A ring of 26 squares around 1/4 of a flux quantum

· · A · B · · ·
C D E F G · · ·
H I ○ ○ J K L ·
M N O ○ P Q R ·
S T U V W X Y Z

A flux f = 1/4 threads the hole ○, and the lettered unit squares are field-free, with Neumann walls. Bound the lowest eigenvalue λ₁ of the continuum magnetic Laplacian.

Bounds, including those on the difference between two levels, are rounded outwards (lower ones down, upper ones up). Gaps and that difference come from the printed bounds.

For an upper bound, let ψ have constant modulus, and let its phase change only across the strips from the hole to the outside: F and V of length 1; AE, HI and OU of length 2; JKL, MNO and PQR of length 3. They cross at right angles in O, and add like resistors, to Σ1/length = 9/2, so λ₁ ≤ (π/2)²/(26×9/2) ≤ 0.0211.

From below, split ψ into its means on the squares and a remainder, which costs at least π². That gives 1/λ₁ ≤ 1/a + 1/π², where a is the lowest level of the squares' graph Laplacian, with the phase π/2 on UV. Less 0.00993, that matrix has these Gaussian pivots:

square | neighbours | diagonal | pivot
A | E | 0.99007 | 0.990
B | G | 0.99007 | 0.990
C | D H | 1.99007 | 1.990
D | C E I | 2.99007 | 2.488
E | A D F | 2.99007 | 1.578
F | E G | 1.99007 | 1.356
G | B F J | 2.99007 | 1.243
H | C I M | 2.99007 | 2.341
I | D H N | 2.99007 | 1.697
J | G K P | 2.99007 | 2.161
K | J L Q | 2.99007 | 2.527
L | K R | 1.99007 | 1.594
M | H N S | 2.99007 | 2.378
N | I M O T | 3.99007 | 2.648
O | N U | 1.99007 | 1.612
P | J Q W | 2.99007 | 2.416
Q | K P R X | 3.99007 | 2.868
R | L Q Y | 2.99007 | 1.761
S | M T | 1.99007 | 1.421
T | N S U | 2.99007 | 1.400
U | O T V | 2.99007 | 1.050
V | U W | 1.99007 | 1.038
W | P V X | 2.99007 | 1.464
X | Q W Y | 2.99007 | 1.431
Y | R X Z | 2.99007 | 1.010
Z | Y | 0.99007 | 7.5×10⁻⁵

All 26 are positive, so a > 0.00993 and λ₁ ≥ 0.00992. On Crouzeix–Raviart triangles of diameter h:

h | edges | Liu's bound | linear Ritz | gap/Ritz | time
1 | 174 | 0.0108 | 0.0137 | 21% | 20 ms
1/2 | 660 | 0.0115 | 0.0127 | 9.4% | 30 ms
1/4 | 2568 | 0.01184 | 0.01230 | 3.7% | 50 ms
1/8 | 10128 | 0.01197 | 0.01216 | 1.6% | 0.3 s

Given Liu's bound on a higher level, Lehmann–Goerisch with quartic elements encloses two.

f | graph bound | given | λ₁ | λ₂ | strips' bound
1/10 | 0.00160 | λ₃ ≥ 0.278 | 0.001959 to 0.001960 | 0.1145 to 0.1147 | π²/2925 ≤ 0.00338
1/5 | 0.00639 | λ₃ ≥ 0.288 | 0.007771 to 0.007772 | 0.1013 to 0.1014 | 4π²/2925 ≤ 0.0135
1/4 | 0.00992 | λ₃ ≥ 0.294 | 0.01206 to 0.01207 | 0.09289 to 0.09290 | π²/468 ≤ 0.0211
3/10 | 0.0140 | λ₃ ≥ 0.299 | 0.01722 to 0.01723 | 0.08384 to 0.08385 | π²/325 ≤ 0.0304
2/5 | 0.0243 | λ₃ ≥ 0.307 | 0.02978 to 0.02979 | 0.06544 to 0.06545 | 16π²/2925 ≤ 0.0540
9/20 | 0.0298 | λ₃ ≥ 0.309 | 0.03663 to 0.03664 | 0.05702 to 0.05703 | 9π²/1300 ≤ 0.0684
1/2 | 0.0330 | λ₃ ≥ 0.31 | 0.04097 to 0.04098 | 0.05214 to 0.05216 | π²/117 ≤ 0.0844

At f = 1/2 they avoid crossing by 0.0111 to 0.0112, and the lower quartic state has these probabilities, in percent and uncertified:

  ·   · 0.1   · 2.9   ·   ·   ·
0.6 0.3 0.1 1.3 3.2   ·   ·   ·
1.1 0.9   ○   ○ 5.0 6.4 7.4   ·
1.7 2.0 2.7   ○ 6.2 7.0 7.8   ·
2.2 2.5 3.3 4.8 6.3 7.3 8.2 8.7